A spin glass with local fields on the square lattice, repeating every 25 sites

The infinite square lattice consists of the integer points (x, y), with metric R² = x² + y². Spins σ = ±1 have H = −Σ J σσ′ − Σ η σ, with bonds on the pairs at R² = 1. The couplings have periods (5,0) and (0,5). Counting x from 0 along each row, the rows y = 0 to 4 of a cell are abcde, fghij, klmno, pqrst, uvwxy. Two letters name a bond, which may cross into the next cell. Unless listed, J = 1 and η = 0.

Sample 1: J = −1 on af, fg, in, jo, ko, rw, st; η = −1 on h; η = 1 on o, q, s; η = −2 on c, e, f, j, k; η = 2 on l, r, t.
Sample 2: J = −1 on ch, di, fg, kl; η = −1 on a, d, g, l, p, r; η = 1 on c, f; η = 2 on i.
Sample 3: J = −1 on ae, bc, di, fk, gh, kl, lq, ns, ot, sx, uv, xy; η = −1 on b, g, l, u; η = 1 on t; η = −2 on c, f, k; η = 2 on r.
Sample 4: J = −1 on ae, ej, fj, gh, hi, ij, kp, lm, qv, ty, xy; η = −1 on d, r; η = 1 on j, t; η = −2 on i, k, u; η = 2 on h, m, n.

Bound each sample's ground-state energy per cell, E₀, over all configurations of the infinite lattice.

Per cell, E = −S + 2W, where S is the sum of the strengths |J| and |η|, and W is that sum over the broken (positive) terms. A loop with a negative product of J, or a path [a…b] with a negative product of J and its two end fields, must break one of these terms. If such loops and paths are weighted so that those through each term add to at most its strength, their total weight is at most W. Those tried here repeat no letter, paths have at most 6 terms, and loops must close in the infinite lattice.

Sample 1 has S = 70. Its shortest candidates have 3 terms ([kl], [st]), and the best weights give W ≥ 2. Breaking kl, st in every cell would pay for these, but gives aejf no break. Allowing up to 4, 5, 6 terms (23, 72, 233 candidates) gives 8, 10, 11.
The certificate puts weight 1 on [kl], aejf, hinm, nots, qrwv, [hgl], [kpt], [cbgf], [edxs], [cwxyt], [eyupq]. So E₀ ≥ −70 + 2·11 = −48.
Setting σ = +1 only on l, m, n, o, q, r, s breaks af, fg, gl, hm, kl, ot, pq, qv, sx, t (a single letter is a field), so W = 11 and E₀ = −48. The shortest loops and paths proved 18% of W. A ground state can break terms with spare strength only at zero density, and here these are ab, au, bv, cd, ch, di, fk, ij, jo, ko, lm, lq, mr, rs, uv, f, j, o, r.

Sample 2 has S = 60. Its shortest candidates have 3 terms ([af], [cd]), and the best weights give W ≥ 2. Breaking af, cd in every cell would pay for these, but gives bchg no break. Allowing up to 4, 5, 6 terms (15, 41, 131 candidates) gives 5, 7, 8.
The certificate puts weight 1 on [cd], bchg, deji, klqp, [afg], [insr], [ihml], [fkotp]. So E₀ ≥ −60 + 2·8 = −44.
Setting σ = −1 on the whole cell breaks ch, di, fg, kl, c, f, i, so W = 8 and E₀ = −44. The shortest loops and paths proved 25% of W.

Sample 3 has S = 63. Its shortest candidates have 3 terms ([bc], [fk], [kl]), and the best weights give W ≥ 3. Breaking bc, fk, kl in every cell would pay for these, but gives abvu no break. Allowing up to 4, 5, 6 terms (27, 57, 153 candidates) gives 12, 25/2, 13.
The certificate puts weight 1 on [fk], [kl], aejf, cdih, deyx, ghml, kotp, mnsr, [cwr]; 1/2 on [bc], abvu, pqvu, [cbg], [tyu], [rqpu], [bauyt], [gbvqr]. So E₀ ≥ −63 + 2·13 = −37.
Setting σ = +1 only on p, q, r, s, t, u, y breaks ae, au, bc, di, ey, fk, gh, kl, kp, mr, qv, rw, u, so W = 13 and E₀ = −37. The shortest loops and paths proved 23% of W. Strength is spare on fg, ij, in, jo, lq, no, st, sx, vw, wx, f.

Sample 4 has S = 66. Its shortest candidates have 3 terms ([in], [mr]), and the best weights give W ≥ 2. Breaking in, mr in every cell would pay for these, but gives aejf no break. Allowing up to 4, 5, 6 terms (30, 56, 169 candidates) gives 9, 9, 10.
The certificate puts weight 1 on [in], [mr], aejf, bchg, klqp, ptyu, qrwv, [kon], [dxst], cdeyxw. So E₀ ≥ −66 + 2·10 = −46.
Setting σ = +1 only on h, j, m, n, o, p, q, r, s, t breaks ae, ch, in, ko, lq, pu, rw, sx, xy, r, so W = 10 and E₀ = −46. The shortest loops and paths proved 20% of W. Strength is spare on ab, au, bv, di, fg, fk, gl, hi, hm, ij, jo, lm, mn, ns, ot, rs, uv, h, i, j, k, m, u.

All this took 0.8 s.